5 + 5 + 2 unequal charges on the sphere S⁴ with the Coulomb repulsion 1/r

12 classical particles lie on the unit sphere in ℝ⁵: 5 of kind A with charge q = 1, 5 of kind B with charge q = 2 and 2 of kind C with charge q = 6. A pair at chord distance r has the energy qq′ times 1/r. Enclose the lowest total energy E₀.

Bounds are rounded outwards (lower ones down, upper ones up). Unless stated otherwise, gaps come from the printed bounds, and shares of the gap are rounded so that they add up.

With t = x·y = 1 − r²/2, two unit charges have f(t) = 1/(2 − 2t)^(1/2). The zonal polynomials of S⁴ are P₁ = t, P₂ = (5t² − 1)/4, P₃ = (7t³ − 3t)/4, P₄ = (21t⁴ − 14t² + 1)/8, … By the addition theorem, Σ_ij z_i z_j P_k(t_ij) ≥ 0 for any weights z.

First take z = q. Then any h = Σ c_k P_k ≤ f with c₁, c₂, … ≥ 0 gives E₀ ≥ [729c₀ − 97h(1)]/2, as Σq = 27 and Σq² = 97. That is the Delsarte–Yudin problem for M = 729/97 ≈ 7.515 equal particles. If their low multipoles vanished, a particle's partners would have Σ t^j = M⟨t^j⟩ − 1, with the uniform average ⟨t^j⟩, that is −1, 0.5031, −1, … The best h of degree m touches f at the nodes t of their Gauss or Radau rule, with weights w, and proves 48.5 Σ w f. The table uses the unrounded t and w.
m | t (w) | f(t) | lower bound
1 | −0.153 (6.52) | 0.6584 | 208.04
2 | −1 (0.45), −0.090 (6.06) | 0.5000, 0.6773 | 210.11

A single h touches f at the same t for all pairs, whatever their charges. Instead give pairs of the kinds a and b their own h_ab = c_ab + Σ G_k[a, b] P_k ≤ f. If the matrices G_k are positive semidefinite, each multipole term T_k = ½ Σ_ij q_i q_j G_k[a_i, a_j] P_k(t_ij) is nonnegative, and E is a constant plus Σ_pairs qq′(f − h_ab) + Σ T_k. A certificate of degree 3, checked in interval arithmetic, is
h_AA = 0.76815 + 0.4593 P₁ + 0.2835 P₂ + 0.1322 P₃
h_AB = 0.76356 + 0.4309 P₁ + 0.2386 P₂ + 0.0861 P₃
h_AC = 0.73209 + 0.3367 P₁ + 0.1017 P₂ − 0.0029 P₃
h_BB = 0.75669 + 0.4046 P₁ + 0.2011 P₂ + 0.0561 P₃
h_BC = 0.726 + 0.3161 P₁ + 0.0857 P₂ − 0.0019 P₃
h_CC = 0.69819 + 0.247 P₁ + 0.0366 P₂ + 0.0001 P₃
The G_k pass an exact positivity test, with determinants 5.5×10⁻⁹, 6.3×10⁻⁹, 1.0×10⁻¹⁰. The constant is qq′c_ab for each pair, less ½q² Σ_k G_k[a, a] for each particle:
E₀ ≥ 10 × 0.76815 + 50 × 0.76356 + 60 × 0.73209 + 40 × 0.75669 + 120 × 0.726 + 36 × 0.69819 − 2.5 × 0.875 − 10 × 0.6618 − 36 × 0.2837 = 213.28864.

Semidefinite programs give the best certificates. The middle columns are the dual optimum's nearest shell with at least 0.05 partners, as t (partners), and are uncertified.
degree | A around A | A around B | A around C | B around B | B around C | C around C | lower bound | seconds
1 | 0.054 (4) | 0.016 (5) | −0.153 (5) | −0.024 (4) | −0.2 (5) | −0.406 (1) | 209.30 | 0.1
2 | 0.266 (3.84) | 0.197 (3.78) | −0.106 (5) | 0.121 (3.74) | −0.194 (5) | −0.479 (1) | 212.45 | 0.2
3 | 0.39 (2.09) | 0.248 (4.24) | −0.062 (4.22) | 0.111 (2.86) | −0.16 (5) | −0.422 (1) | 213.299 | 0.2
4 | 0.374 (2.64) | 0.253 (3.67) | −0.059 (4.47) | 0.122 (3.28) | −0.162 (4.88) | −0.429 (1) | 213.310 | 0.3
7 | 0.374 (2.64) | 0.253 (3.67) | −0.059 (4.47) | 0.122 (3.28) | −0.162 (4.88) | −0.429 (1) | 213.310 | 0.5
14 | 0.374 (2.64) | 0.253 (3.67) | −0.059 (4.47) | 0.122 (3.28) | −0.162 (4.88) | −0.429 (1) | 213.310 | 0.97

The best of 800 numerical descents has its nearest pairs in these ranges (up to four in a row).
pairs | t (partners) | energy of all such pairs
A around A | 0.46 (0.8), 0.17 (1.6), 0.08 (0.8), −0.63 (0.8) | 7.6081
A around B | 0.39 to 0.18 (4), −0.6 to −0.66 (0.8), −0.79 (0.2) | 38.7833
A around C | −0.03 to −0.07 (4), −0.9 (1) | 39.0663
B around B | 0.23 to 0.2 (1.2), 0.08 (0.8), −0.03 (0.8), −0.6 to −0.63 (0.8) | 27.6072
B around C | −0.15 to −0.16 (5) | 78.9313
C around C | −0.4 (1) | 21.5238
So 213.310 ≤ E₀ ≤ 213.520. Relative to the correlation energy (the 39.28 saved over random positions), the gap is 8.7% with a single h of degree 2, and with matrices 11% at degree 1, 2.7% at 2, 0.56% at 3, 0.53% at 4, 0.53% at 7 and 0.53% at 14.

From unrounded values, the last gap comes from T₄ (19%), T₃ (17%), f − h on AB pairs (16%), f − h on AC pairs (15%) and other terms, each no larger (33% in all). In the degree-14 certificate, the top eigenvectors of G₁, G₂, …, times the charges, weight a C 4.39, 2.17, −0.18, −1.35 times as much as an A, against the charge ratio 6.